Anticommutation bounds for the Kitaev–Heisenberg model on a doubly bridged pair of triangles

With Pauli matrices X, Y, Z on 6 sites, H is the sum of
XᵢXⱼ − YᵢYⱼ − ZᵢZⱼ on i–j = 1–2, 3–4, 5–6
−XᵢXⱼ + YᵢYⱼ − ZᵢZⱼ on i–j = 1–3, 2–5, 4–6
−XᵢXⱼ − YᵢYⱼ + ZᵢZⱼ on i–j = 2–3, 4–5
Bound its lowest eigenvalue E₀.

Bounds, including those on the stars' eigenvalues, are rounded outwards (lower ones down, upper ones up). Percentages come from the printed bounds.

The 24 terms alone give E₀ ≥ −24×1 = −24. If strings P anticommute in pairs, (Σ cP)² = Σ c². Split H into such groups, and add up their minima:
  X₁X₂ + Y₁Y₃ ≥ −√2
  −Y₁Y₂ − Z₁Z₃ − X₂X₃ ≥ −√3
  −Z₁Z₂ − X₂X₅ − Y₂Y₃ ≥ −√3
  X₃X₄ − Z₄Z₆ − Y₄Y₅ ≥ −√3
  −Y₃Y₄ − X₁X₃ + Z₂Z₃ ≥ −√3
  −Z₃Z₄ − X₄X₆ ≥ −√2
  X₅X₆ + Y₂Y₅ + Z₄Z₅ ≥ −√3
  −Y₅Y₆ − Z₂Z₅ − X₄X₅ ≥ −√3
  −Z₅Z₆ + Y₄Y₆ ≥ −√2
So E₀ ≥ −3×√2 − 6×√3 ≥ −14.635.

Halving some terms between two groups does better:
  X₁X₂ + Y₁Y₃ + 0.5Z₂Z₃ ≥ −1.5
  −Y₁Y₂ − Z₂Z₅ − X₂X₃ ≥ −√3
  −Z₁Z₂ − X₂X₅ − 0.5Y₂Y₃ ≥ −1.5
  X₃X₄ − Z₁Z₃ − 0.5Y₂Y₃ ≥ −1.5
  −Y₃Y₄ − X₁X₃ + 0.5Z₂Z₃ ≥ −1.5
  −Z₃Z₄ − X₄X₆ − Y₄Y₅ ≥ −√3
  X₅X₆ + Y₄Y₆ + Z₄Z₅ ≥ −√3
  −Y₅Y₆ − Z₄Z₆ − 0.5X₄X₅ ≥ −1.5
  −Z₅Z₆ + Y₂Y₅ − 0.5X₄X₅ ≥ −1.5
So E₀ ≥ −6×1.5 − 3×√3 ≥ −14.197.

Or split H into stars, each with half of each of one site's bonds. Their lowest eigenvalues are at least −2.001 for {1,6} and −2.501 for {2,3,4,5}, so E₀ ≥ −14.006.

From above, take a stabilizer state with Y₁Y₂ = Y₃Y₄ = Y₅Y₆ = +1 and X₁X₂ = X₃X₄ = X₅X₆ = −1. Then Z₁Z₂ = −X₁X₂·Y₁Y₂ = +1, Z₃Z₄ = −X₃X₄·Y₃Y₄ = +1 and Z₅Z₆ = −X₅X₆·Y₅Y₆ = +1. The other 15 terms average 0, as each anticommutes with one of these (X₁X₃ with Y₁Y₂, Y₁Y₃ with X₁X₂, Z₁Z₃ with X₁X₂, X₂X₅ with Y₁Y₂, Y₂Y₅ with X₁X₂, Z₂Z₅ with X₁X₂, X₄X₆ with Y₃Y₄, Y₄Y₆ with X₃X₄, …). So E₀ ≤ −9×1 = −9.

Diagonalization certifies −9.56338 ≤ E₀ ≤ −9.56337. Relative to that upper bound, the groups are 48% off, the stars 46% and the stabilizer state 5.9%. A moment bound minimizes ⟨H⟩ requiring only ⟨O†O⟩ ≥ 0, for O in the span of 1 and:
  the 18 single Paulis (27 moments after symmetry): E₀ ≥ −14.779, 55% off
  the 24 terms, knowing only which anticommute (Lovász): E₀ ≥ −14.072, 47% off
  the terms, with their true products (93 moments): E₀ ≥ −10.569, 11% off
  + all strings on a site or bond (177 moments): E₀ ≥ −9.934, 3.9% off
  + products of touching terms (240 moments, 0.2 s): E₀ ≥ −9.56338, <0.001% off
  + products of any two terms (303 moments, 2 s): E₀ ≥ −9.56338, <0.001% off

Uncertified means of each type of term:
term | Lovász | last relaxation | a ground state
XX on 1–2, 3–4, 5–6 | −0.640 | −0.528 | −0.157
YY on 1–2, 3–4, 5–6 | 0.640 | 0.528 | 0.157
ZZ on 1–2, 3–4, 5–6 | 0.640 | 0.533 | 0.196
XX on 1–3, 2–5, 4–6 | 0.640 | 0.528 | 0.898
YY on 1–3, 2–5, 4–6 | −0.640 | −0.528 | −0.898
ZZ on 1–3, 2–5, 4–6 | 0.640 | 0.533 | 0.871
XX on 2–3, 4–5 | 0.426 | 0.000 | 0.000
YY on 2–3, 4–5 | 0.426 | 0.000 | 0.000
ZZ on 2–3, 4–5 | −0.426 | −0.013 | −0.013